Pairing of 7 active neutrons in the orbits above ¹³²Sn: quasi-spin bounds

Above a frozen core, the model keeps five levels (f7/2, p3/2, p1/2, h9/2, f5/2) at ε = 0, 0.9, 1.4, 1.6, 2 MeV, with room for 4, 2, 1, 5, 3 time-reversed pairs. Of the 7 neutrons, one in f7/2 stays unpaired (seniority 1), and its fixed energy 0 is left out. With p_j pairs in level j, and S₊ = Σ S_j₊ creating a pair in any state,
H = 1.8 p₂ + 2.8 p₃ + 3.2 p₄ + 4 p₅ − G S₊S₋, G = 0.4 MeV.
Bound the lowest energy E in this sector.

Bounds are rounded outwards (lower ones down, upper ones up), and the terms that go into them to the safe side. Gaps come from the printed numbers, unless stated otherwise.

Blocking leaves Ω = 3, 2, 1, 5, 3 places for 3 pairs. The levels are quasi-spins 3/2, 1, 1/2, 5/2, 3/2, with S_j₊S_j₋ = p_j(Ω_j − p_j + 1). The Fermi sea p = (3, 0, 0, 0, 0) gives E ≤ 0 − 0.4·(3·1) = −1.2. The total quasi-spin is ≤ 7, so its Casimir gives S₊S₋ ≤ 3·12 = 36 and E ≥ 0 − 0.4·36 = −14.4. The state φ that attains 36 fills each level to 3/14, and has energy (3/14)·34.4 − 14.4 ≤ −7.02.

Cauchy–Schwarz. With weights w = 0.27, 0.17, 0.07, 0.32, 0.17 of sum 1, S₊S₋ ≤ Σ S_j₊S_j₋/w_j, so H ≥ Σ f_j(p_j) with convex f_j:
f₁ = −(0.4/0.27) p(4 − p), increments −4.44, −1.48, 1.48
f₂ = 1.8 p − (0.4/0.17) p(3 − p), increments −2.91, 1.80
f₃ = 2.8 p − (0.4/0.07) p(2 − p), increments −2.91
f₄ = 3.2 p − (0.4/0.32) p(6 − p), increments −3.05, −0.55, 1.95, 4.45, 6.95
f₅ = 4 p − (0.4/0.17) p(4 − p), increments −3.06, 1.65, 6.35
The 3 smallest increments end at −3.05 (next: −2.91) and give p = (1, 0, 0, 1, 1), so E ≥ −4.445 + 0 + 0 − 3.05 − 3.059 ≥ −10.56.

Schur complement. The state φ draws 3 of 14 places without replacement, so its energy variance is (3·11/13)·[113.52/14 − (34.4/14)²] ≤ 5.258. Orthogonal to φ the quasi-spin is ≤ 6, so S₊S₋ ≤ 2·11 and H ≥ 0 − 0.4·22 = −8.8. With φ's energy rounded down, the lower root of (−7.029 − E)(−8.8 − E) = 5.258 gives E ≥ −10.38.

Two-level pieces. Write H as a sum of four pieces, each with one step of the spectrum and a share of G, so that E is at least the sum of their minima. With q pairs above level k, a piece is tridiagonal in q, for two quasi-spins that Perron–Frobenius makes maximal.
k | piece | quasi-spins | q | lowest ≥
1 | 1.8 q − 0.2 S₊S₋ | 3/2, 11/2 | 0 to 3 | −3.570
2 | 1 q − 0.116 S₊S₋ | 5/2, 9/2 | 0 to 3 | −2.637
3 | 0.4 q − 0.044 S₊S₋ | 3, 4 | 0 to 3 | −1.063
4 | 0.8 q − 0.04 S₊S₋ | 11/2, 3/2 | 0 to 3 | −1.207
Piece 1 has diagonal (−0.6, −1.2, −1, 0) and off-diagonal −0.2·(√33, √80, 9). Shifted by 3.570, its pivots are 2.97, 1.93, 0.908, 0.0023 > 0.
Piece 2 has diagonal (−1.044, −0.972, −0.436, 0.564) and off-diagonal −0.116·(9, √128, √105). Shifted by 2.637, its pivots are 1.59, 0.981, 0.445, 0.025 > 0.
Piece 3 has diagonal (−0.528, −0.392, −0.08, 0.408) and off-diagonal −0.044·(√96, √140, √108). Shifted by 1.063, its pivots are 0.535, 0.324, 0.145, 0.033 > 0.
Summing all four, E ≥ −8.477.

Barta. No off-diagonal element of H is positive, so E is at least the least local energy Hψ/ψ of any ψ > 0. With the amplitude Π x_j^p_j on each placement of the 3 pairs, Hψ/ψ = Σ 2ε_j p_j − G[3 + (Σ p_j/x_j)(Σ (Ω_j − p_j) x_j)]. For x = 1, 0.663, 0.563, 0.528, 0.472, the five lowest of the 29 fillings p and the highest are
(0, 0, 0, 0, 3): 12 − 0.4·(3 + 6.356·7.529) ≥ −8.342
(3, 0, 0, 0, 0): 0 − 0.4·(3 + 3·5.945) ≥ −8.334
(0, 0, 0, 3, 0): 9.6 − 0.4·(3 + 5.6819·7.361) ≥ −8.330
(0, 2, 0, 1, 0): 6.8 − 0.4·(3 + 4.9106·7.091) ≥ −8.329
(0, 0, 0, 1, 2): 11.2 − 0.4·(3 + 6.1313·7.473) ≥ −8.328
(2, 0, 0, 0, 1): 4 − 0.4·(3 + 4.118645·6.473) ≥ −7.864
So E ≥ −8.342.

The projected BCS state (S₁₊ + 0.68 S₂₊ + 0.57 S₃₊ + 0.53 S₄₊ + 0.47 S₅₊)³|blocked⟩/3! has a squared norm of about 30.3, the t³ coefficient of (1 + t)³ (1 + 0.4624 t)² (1 + 0.3249 t) (1 + 0.2809 t)⁵ (1 + 0.2209 t)³. It has ⟨p⟩ ≈ 1.25, 0.465, 0.171, 0.753, 0.363 and, from unrounded values, Σ 2ε_j⟨p_j⟩ ≤ 5.17558 and ⟨S₊S₋⟩ ≥ 33.12709, so E ≤ 5.17558 − 0.4·33.12709 ≤ −8.0752. Barta's least and greatest local energies Hψ/ψ for a converged ψ > 0 (29 components, 20 ms) give −8.0768 ≤ E ≤ −8.0767, with ⟨p⟩ ≈ 1.25, 0.465, 0.170, 0.756, 0.363. That upper bound is a gain of 6.8767 MeV on the sea, of which this projected state misses 0.022%.

The column G = 0.4 gives the gap from each lower bound above to −8.0767, as a share of that gain. The other two use their own gains, and retuned, unrounded bounds.
method | G = 0.1 | G = 0.4 | G = 1.6 | time
Casimir | 1595% | 92% | 16% | <1 ms
Cauchy–Schwarz | 4.3% | 36% | 21% | 40 ms
Schur | 1276% | 33% | 0.22% | <1 ms
two-level pieces | 109% | 5.8% | 0.24% | 50 ms
Barta | 122% | 3.9% | 0.10% | 20 ms